A Schur complement for the Bose–Hubbard model on an open chain of three sites

The bonds ⟨ij⟩ are 1–2, 2–3. N bosons have H = −Σ t(bᵢ†bⱼ + bⱼ†bᵢ) + Σ U nᵢ(nᵢ − 1)/2. Enclose the lowest eigenvalue E₀ for
  (a) N = 3; t = 2; U = 1 on site 2 and 20 elsewhere
  (b) N = 3; t = 1; U = 8

Bounds, including intermediate ones, are rounded outwards (lower ones down, upper ones up). Percentages come from the rounded numbers as printed.

(a) Use the symmetric wavefunction ψ of the N positions, labelled by the sites' occupations. A hop from a site with n bosons then carries a factor n. No off-diagonal element is positive, so by Perron–Frobenius some ground state is nonnegative and has every symmetry. Up to the site permutation (1 3), the amplitudes (with their weights) are ψ₁ on 300 (2), ψ₂ on 210 (6), ψ₃ on 201 (6), ψ₄ on 120 (6), ψ₅ on 111 (6), ψ₆ on 030 (1). The weight w counts the configurations that share an amplitude, times N!/Π nᵢ!. H is symmetric for the squared norm Σ wψ², and ⟨H⟩ = Σ wψ(Hψ)/Σ wψ². On the amplitudes, H acts as
  (Hψ)₁ = 60ψ₁ − 6ψ₂
  (Hψ)₂ = −2ψ₁ + 20ψ₂ − 2ψ₃ − 4ψ₄
  (Hψ)₃ = −2ψ₂ + 20ψ₃ − 4ψ₅
  (Hψ)₄ = −4ψ₂ + ψ₄ − 4ψ₅ − 2ψ₆
  (Hψ)₅ = −4ψ₃ − 4ψ₄
  (Hψ)₆ = −12ψ₄ + 3ψ₆

Single out ψ₅, which has the lowest diagonal entry. Call its index a, and write Hₐₖ for the coefficient of ψₖ in (Hψ)ₐ. The block Q of the other amplitudes has no positive off-diagonal element. So for any positive vector u, it exceeds the diagonal matrix of the ratios dₖ = (Qu)ₖ/uₖ by a sum of squares. Eliminating those amplitudes then proves H ≥ E, if E is below every dₖ and Σₖ HₐₖHₖₐ/(dₖ − E) ≤ Hₐₐ − E. With u = (1, 1, 1, 5, 7) the ratios are 54, −4, 18, −13/5, −39/7, and E = −5.76 passes:
  16/(18 + 5.76) + 16/(−13/5 + 5.76) ≤ 5.7367 ≤ 5.76.

For an upper bound, ψ = (0, 1, 1, 6, 5, 8) has Hψ = (−6, −6, −2, −34, −28, −48) and ⟨H⟩ = (−36 − 12 − 1224 − 840 − 384)/(6 + 6 + 216 + 150 + 64) = −96/17 ≤ −5.6470. Second-order perturbation theory, Hₐₐ − Σₖ HₐₖHₖₐ/(Hₖₖ − Hₐₐ), gives −4/5 − 16 = −16.8, provably too low.

Hence −5.76 ≤ E₀ ≤ −5.6470, a gap of 2.0% of the trial energy's depth below the best unsymmetrized configuration (at 0). Numerically (uncertified) E₀ ≈ −5.6606, so the lower bound has 88% of the slack.

(b) Now
  (Hψ)₁ = 24ψ₁ − 3ψ₂
  (Hψ)₂ = −ψ₁ + 8ψ₂ − ψ₃ − 2ψ₄
  (Hψ)₃ = −ψ₂ + 8ψ₃ − 2ψ₅
  (Hψ)₄ = −2ψ₂ + 8ψ₄ − 2ψ₅ − ψ₆
  (Hψ)₅ = −2ψ₃ − 2ψ₄
  (Hψ)₆ = −6ψ₄ + 24ψ₆

Single out ψ₅. With u = (1, …, 1) the ratios are 21, 4, 7, 5, 18, and E = −1.15 passes:
  4/(7 + 1.15) + 4/(5 + 1.15) ≤ 1.1413 ≤ 1.15.

With u = (1, 2, 3, 3, 1) the ratios are 18, 3, 22/3, 19/3, 6, and E = −1.03 passes:
  4/(22/3 + 1.03) + 4/(19/3 + 1.03) ≤ 1.0216 ≤ 1.03.

For an upper bound, ψ = (0, 2, 6, 6, 25, 1) has Hψ = (−6, −2, −4, −7, −24, −12) and ⟨H⟩ = (−24 − 144 − 252 − 3600 − 12)/(24 + 216 + 216 + 3750 + 1) = −576/601 ≤ −0.9584. Second-order perturbation theory gives −1/2 − 1/2 = −1, within the bounds.

Hence −1.03 ≤ E₀ ≤ −0.9584, a gap of 7.5% of the trial energy's depth below the best unsymmetrized configuration (at 0). Numerically E₀ ≈ −0.9612, so the lower bound has 96% of the slack.